Band bottom of a base-centred orthorhombic array of quantum dots with space group Cmcm

A particle in the infinite continuum has H = −∇²/(4π²) + V. The cell is spanned by perpendicular vectors of lengths 1, 0.8 and 1.25, with the extra translation (1/2, 1/2, 0). With centres in fractional coordinates, V = −0.8 in balls of radius 0.24 centred at (0, 0.4, 3/4) and (0, 0.6, 1/4); and V = 0 elsewhere. Bound its least energy E₀.

Bounds are rounded outwards (lower ones down, upper ones up), and each term in a sum's upper bound is rounded up. Percentage widths come from the printed numbers.

The balls fill f = 4×(4π/3)×0.24³ ≈ 0.2316233 of the cell. So ⟨V⟩ ≈ −0.185299, its variance is σ² ≈ 0.1139, and −0.8 ≤ E₀ ≤ −0.1852. Wave vectors are listed in the reciprocal basis, so exp(2πi G·r) is periodic for integers G = (h, j, l) with h + j even, and |G|² = h² + 1.5625j² + 0.64l². The ground state is periodic, and every wave but the constant has kinetic energy t = |G|² ≥ 0.64. Temple's bound is ⟨V⟩ − σ²/(0.64 − 0.8 − ⟨V⟩) ≥ −4.69, no better than min V. Capping all those t at 0.64 lowers H to 0.64 + V minus 0.64 times the projector on the constant. So E is a lower bound if 0.64 + V − E is positive, with harmonic mean at least 0.64. At E = −0.4336 that mean is 1/(0.2316233/0.2736 + 0.7683767/1.0736) ≈ 0.64009.

The Fourier coefficients are V(G) = V f F S, where F = 3(sin x − x cos x)/x³ at x = 2π|G| × radius, and S is the mean of exp(−2πi G·r) over the centres. Let w sum |V(G)|² over a set of equivalent G, so that by Parseval the w total σ². Among the first shells, it vanishes for (0, 0, 1), (2, 0, 1) and (0, 0, 3). Off the constant, H ≥ t − 0.8, so by the Schur complement any E below −0.16 with Σ w/(t − 0.8 − E) ≤ ⟨V⟩ − E is a lower bound. Try E = −0.2249, with F and w calculated from unrounded values:

G | count | t | x | F | S | w | w/(t − 0.5751) ≤
(0, 0, 2) | 2 | 2.56 | 2.41 | 0.527 | −1 | 0.01905 | 0.00960
(1, 1, 0) | 4 | 2.5625 | 2.41 | 0.526 | −0.809 | 0.02490 | 0.01253
(1, 1, 1) | 8 | 3.2025 | 2.70 | 0.438 | 0.588 | 0.01818 | 0.00692
(2, 0, 0) | 2 | 4 | 3.02 | 0.341 | 1 | 0.007982 | 0.00234
(1, 1, 2) | 8 | 5.1225 | 3.41 | 0.228 | 0.809 | 0.009337 | 0.00206

The remaining 0.0345, or 30% of σ², has t ≥ 6.25 and adds at most 0.00608. The total, 0.03953, is under ⟨V⟩ − E ≥ 0.03960, so E₀ ≥ −0.2249, which beats −0.4336.

In real space, cut out a ball of radius 0.32 around each dot, with a free (Neumann) wall, which can only lower the energy. These don't overlap, and H ≥ 0 between them. At E = −0.3594 the radial solution sin(qr)/r has q ≈ 4.171, no node, and u′/u ≈ −1.49 at r = 0.24. The outer solution, with decay rate 3.767 and no slope at the wall, has the lower value −1.50 there. Joined, they make a positive u with Hu ≥ Eu, so E₀ ≥ −0.3594, which is no better than −0.2249.

Now keep all waves below t = Λ, and write [g] for a function's matrix in them. Schur's bound subtracts ([V²] − [V]²)/(Λ − 0.8 − E) from [V]. Capping the kinetic energy at Λ replaces [V] by [1/(Λ + V − E)]⁻¹ − Λ + E, since a positive g is at least [1/g]⁻¹. Either way, E is a lower bound if t plus that matrix has no eigenvalue below E.

waves | Λ | Ritz (upper) | Schur | capped | width/(⟨V⟩ − E₀) | time
1 | 0.640 | −0.18 | −0.52 | −0.44 | 826% | 5 ms
17 | 4 | −0.209 | −0.229 | −0.226 | 54% | 6 ms
43 | 8.32 | −0.2157 | −0.2201 | −0.2200 | 14% | 8 ms
157 | 17.6 | −0.2164 | −0.2179 | −0.2179 | 4.8% | 59 ms
399 | 33.3 | −0.21665 | −0.21726 | −0.21725 | 1.9% | 0.4 s
979 | 61.6 | −0.21679 | −0.21703 | −0.21703 | 0.76% | 3.1 s

So −0.21703 ≤ E₀ ≤ −0.21679. The table's percentages take ⟨V⟩ − E₀ as 0.031491. From 157 waves on, the width falls about as Λ^−1.5. The Ritz state has kinetic energy 0.035, and 31% of its weight in the balls, which fill 23%.

Second-order perturbation theory has Σw/t ≈ 0.00744 + 0.00972 + 0.00568 + 0.00200 + 0.00182, plus at most 0.00552. Its energy, in [−0.2175, −0.2119], isn't placed on either side of E₀ by these bounds.

At other strengths:

V scaled by | ⟨V⟩ | capped, one wave | E₀ from 399 waves
−1 | 0.1853 | 0.0876 | [0.15984, 0.16030]
0.25 | −0.0463 | −0.0594 | [−0.04817, −0.04812]
1 | −0.1853 | −0.4336 | [−0.21725, −0.21665]
4 | −0.7412 | −2.7336 | [−1.374, −1.363]